The transverse-field Ising model on an open chain of 14, at Γ = 0.5

With Pauli matrices on 14 sites, H = C − Γ Σ Xᵢ and C = Σ J ZᵢZⱼ over 13 bonds:
J = 2 on 2–3, 4–5, 6–7, 8–9, 10–11, 12–13
J = 1 on 1–2, 3–4, 5–6, 9–10, 11–12, 13–14
J = −1 on 7–8
Bound the lowest energy E₀.

Bounds are rounded outwards (lower ones down, upper ones up), and the values g(b) are rounded down before they are summed. Errors come from the printed bounds.

C is least, −19, in 2 configurations, such as {2,4,6,9,11,13} down. So −19 − 14×0.5 = −26 ≤ E₀ ≤ −19. Give each site half of its bonds' energy, of size at most ½Σ|J|. Xᵢ anticommutes with that, so E₀ ≥ −2×√(0.5² + 0.5²) − 12×√(0.5² + 1.5²) ≥ −20.388.

No off-diagonal element is positive, so E₀ ≥ min Hψ/ψ over configurations, for any ψ > 0 (Barta). Take ψ = r^(C/2) with r = 0.543. If flipping site i raises C by 2bᵢ, then Hψ/ψ = Σ g(bᵢ) with g(b) = −b/2 − 0.5×0.543ᵇ, which is at least −1.581 at b = 3, −0.772 at 1, −0.421 at −1, −1.623 at −3. The worst configuration at 8 of the 20 values of C:
C | configurations | down spins of the worst | Hψ/ψ
−19 | 2 | {2,4,6,9,11,13} | 12g(3) + 2g(1) ≥ −20.516
−17 | 14 | {1,3,5,7,8,10,12} | 11g(3) + 2g(1) + g(−1) ≥ −19.356
−15 | 54 | {3,5,7,8,10,12} | 10g(3) + 2g(1) + 2g(−1) ≥ −18.196
−7 | 1104 | {2,4,6,9} | 8g(3) + g(1) + 2g(−1) + 3g(−3) ≥ −19.131
1 | 2252 | {1,3,5,7} | 5g(3) + 2g(1) + g(−1) + 6g(−3) ≥ −19.608
7 | 1104 | {1,3,5,6,7} | 3g(3) + 2g(1) + g(−1) + 8g(−3) ≥ −19.692
13 | 154 | {1,3…7} | g(3) + 2g(1) + g(−1) + 10g(−3) ≥ −19.776
19 | 2 | {1…7} | 2g(−1) + 12g(−3) ≥ −20.318
The other 12 values of C give at least −19.524, so Barta's bound is E₀ ≥ −20.516.

The eigenvector certifies −19.74783 ≤ E₀ ≤ −19.74782. It has mean X ≈ 0.21, and weight ≈ 0.81 on the 2 minima of C. Optimized Barta and Rayleigh bounds, with sizes counted after symmetry, and errors from that upper end relative to the 0.74782 that it gains below −19:
  log ψ ∝ C (1 parameter): −20.499 (100%) and −19.081 (89%)
  a weight per bond (7 parameters): −20.322 (77%) and −19.268 (64%)
  + ZᵢZⱼ at distance 2 (13 parameters, 0.5 s): −19.863 (15%) and −19.517 (31%)
  + all ZᵢZⱼ (49 parameters, 1 s): −19.782 (4.6%) and −19.736 (1.6%)
  + any function of each bᵢ (49 parameters, 0.2 s): −19.782 (4.6%) and −19.736 (1.6%)
Minimizing ⟨H⟩ subject only to ⟨O†O⟩ ≥ 0 needs no enumeration. It gives −19.923 (23%; 154 moments) with O spanned by 1 and single Paulis, −19.923 (23%; 268 moments) with bond ZZ too and −19.7521 (0.57%; 1378 moments, 1 s) with all bond strings.

The two simple lower bounds at other fields, each retuned:
Γ | anticommutation ≥ | r | Barta ≥ | E₀ ≤
0.25 | −19.37 | 0.432 | −19.46 | −19.18
1 | −23.87 | 0.67 | −23.95 | −22.02
3 | −46.34 | 0.8516 | −46.35 | −44.58
10 | −141.37 | 0.9514 | −141.37 | −140.77